Four estimates tested against bounds for the spin-1/2 XXZ model on a strip of three triangles

The bonds ⟨ij⟩ are 1–2, 1–3, 2–3, 2–4, 3–4, 3–5, 4–5. H = Σ J [Δ SᵢᶻSⱼᶻ − SᵢˣSⱼˣ − SᵢʸSⱼʸ], in the sector whose total Sᶻ is N below its maximum. On which side of the lowest eigenvalue E₀ do the usual estimates from three moments of a state φ fall?
  (a) N = 2; J = 4; Δ = −2; φ is built from a configuration of lowest energy
  (b) N = 2; J = 4; Δ = −1/2; φ is built from a configuration of lowest energy

Bounds are rounded outwards (lower ones down, upper ones up), while estimates and Ritz values are rounded to the nearest. Percentages come from the rounded numbers as printed.

(a) No off-diagonal element is positive, so by Perron–Frobenius some ground state is nonnegative and has every symmetry. Up to the site permutation (1 5)(2 4), the amplitudes (with their weights) are ψ₁ on ↓↓↑↑↑ (2), ψ₂ on ↓↑↓↑↑ (2), ψ₃ on ↓↑↑↓↑ (2), ψ₄ on ↓↑↑↑↓ (1), ψ₅ on ↑↓↓↑↑ (2), ψ₆ on ↑↓↑↓↑ (1). The weight w counts the configurations that share an amplitude. H is symmetric for the squared norm Σ wψ², and ⟨H⟩ = Σ wψ(Hψ)/Σ wψ². On the amplitudes, H acts as
  (Hψ)₁ = −2ψ₁ − 2ψ₂ − 2ψ₃ − 2ψ₅
  (Hψ)₂ = −2ψ₁ + 2ψ₂ − 2ψ₃ − 2ψ₄ − 2ψ₅
  (Hψ)₃ = −2ψ₁ − 2ψ₂ + 6ψ₃ − 2ψ₄ − 2ψ₅ − 2ψ₆
  (Hψ)₄ = −4ψ₂ − 4ψ₃ + 2ψ₄
  (Hψ)₅ = −2ψ₁ − 2ψ₂ − 2ψ₃ + 4ψ₅ − 2ψ₆
  (Hψ)₆ = −4ψ₃ − 4ψ₅ + 2ψ₆

φ = (1, 0, 0, 0, 0, 0) has Hφ = (−2, −2, −2, 0, −2, 0) and H²φ = (16, 8, 0, 16, 4, 16). Its means of H, H² and H³ are −4/2, 32/2, −112/2, so its energy is η = −2, with variance σ² = 12 and third central moment κ = 24. In the span of φ and Hφ, the Ritz values are η + y ± √(y² + σ²) with y = κ/(2σ²), here −1 ± √(1 + 12) ≈ −4.606, 2.606, and φ's squared overlap with the lower state is p = [1 + y/√(y² + σ²)]/2 ≈ 0.639.

For any positive ψ, the lowest level is a weighted average of the entry-by-entry ratios Hψ/ψ, as the overlap of ψ with that nonnegative ground state shows. So the least ratio is a lower bound (Barta), while ⟨H⟩ is an upper bound. ψ = (60, 44, 37, 41, 36, 37) gives Hψ = (−354, −260, −214, −242, −212, −218), with ratios of about −5.9, −5.91, −5.78, −5.90, −5.89, −5.89. The least gives E₀ ≥ −65/11 ≥ −5.9091, and ⟨H⟩ = (−42480 − 22880 − 15836 − 9922 − 15264 − 8066)/(7200 + 3872 + 2738 + 1681 + 2592 + 1369) ≤ −5.8836.

Hence −5.9091 ≤ E₀ ≤ −5.8836, a gap of 0.66% of the trial energy's depth below the best unsymmetrized configuration (at −2). Numerically (uncertified) E₀ ≈ −5.8837, so the lower bound has over 99% of the slack.

Set against that enclosure, the estimates from φ (with the Ritz values and p unrounded) are
  Weinstein, η − σ: −5.464, above E₀
  Temple, η − σ²/(β − η) with the upper Ritz value for β: −4.606, above E₀
  Davidson, which multiplies the lower Ritz value's gain on η by 2 − p: −5.547, above E₀
  connected moments, η − σ⁴/κ: −8.000, below E₀
Temple's formula has returned the lower Ritz value, an upper bound: it needs a β that is at most the second level. Weinstein's interval η ± σ always holds some level, but here not the lowest.

(b) Now
  (Hψ)₁ = −(1/2)ψ₁ − 2ψ₂ − 2ψ₃ − 2ψ₅
  (Hψ)₂ = −2ψ₁ + (1/2)ψ₂ − 2ψ₃ − 2ψ₄ − 2ψ₅
  (Hψ)₃ = −2ψ₁ − 2ψ₂ + (3/2)ψ₃ − 2ψ₄ − 2ψ₅ − 2ψ₆
  (Hψ)₄ = −4ψ₂ − 4ψ₃ + (1/2)ψ₄
  (Hψ)₅ = −2ψ₁ − 2ψ₂ − 2ψ₃ − (1/2)ψ₅ − 2ψ₆
  (Hψ)₆ = −4ψ₃ − 4ψ₅ + (1/2)ψ₆

φ = (1, 0, 0, 0, 0, 0) has Hφ = (−1/2, −2, −2, 0, −2, 0) and H²φ = (49/4, 8, 6, 16, 10, 16). Its means of H, H² and H³ are −1/2, (49/2)/2, (−433/4)/2, so η = −1/2, with σ² = 12 and κ = −36. The Ritz values are −2 ± √(9/4 + 12) ≈ −5.775, 1.775, and p ≈ 0.301.

ψ = (45, 51, 56, 52, 57, 55) gives Hψ = (−701/2, −789/2, −436, −402, −885/2, −849/2), with ratios of about −7.79, −7.74, −7.79, −7.73, −7.76, −7.72. The least gives E₀ ≥ −701/90 ≥ −7.7889, and ⟨H⟩ = (−31545 − 40239 − 48832 − 20904 − 50445 − 46695/2)/(4050 + 5202 + 6272 + 2704 + 6498 + 3025) ≤ −7.7587.

Hence −7.7889 ≤ E₀ ≤ −7.7587, a gap of 0.42% of the trial energy's depth below the best unsymmetrized configuration (at −1/2). Numerically E₀ ≈ −7.7588, so the lower bound has over 99% of the slack.

Set against that enclosure, the estimates from φ (with the Ritz values and p unrounded) are
  Weinstein: −3.964, above E₀
  Temple: −5.775, above E₀
  Davidson: −9.460, below E₀
  connected moments: 3.500, above E₀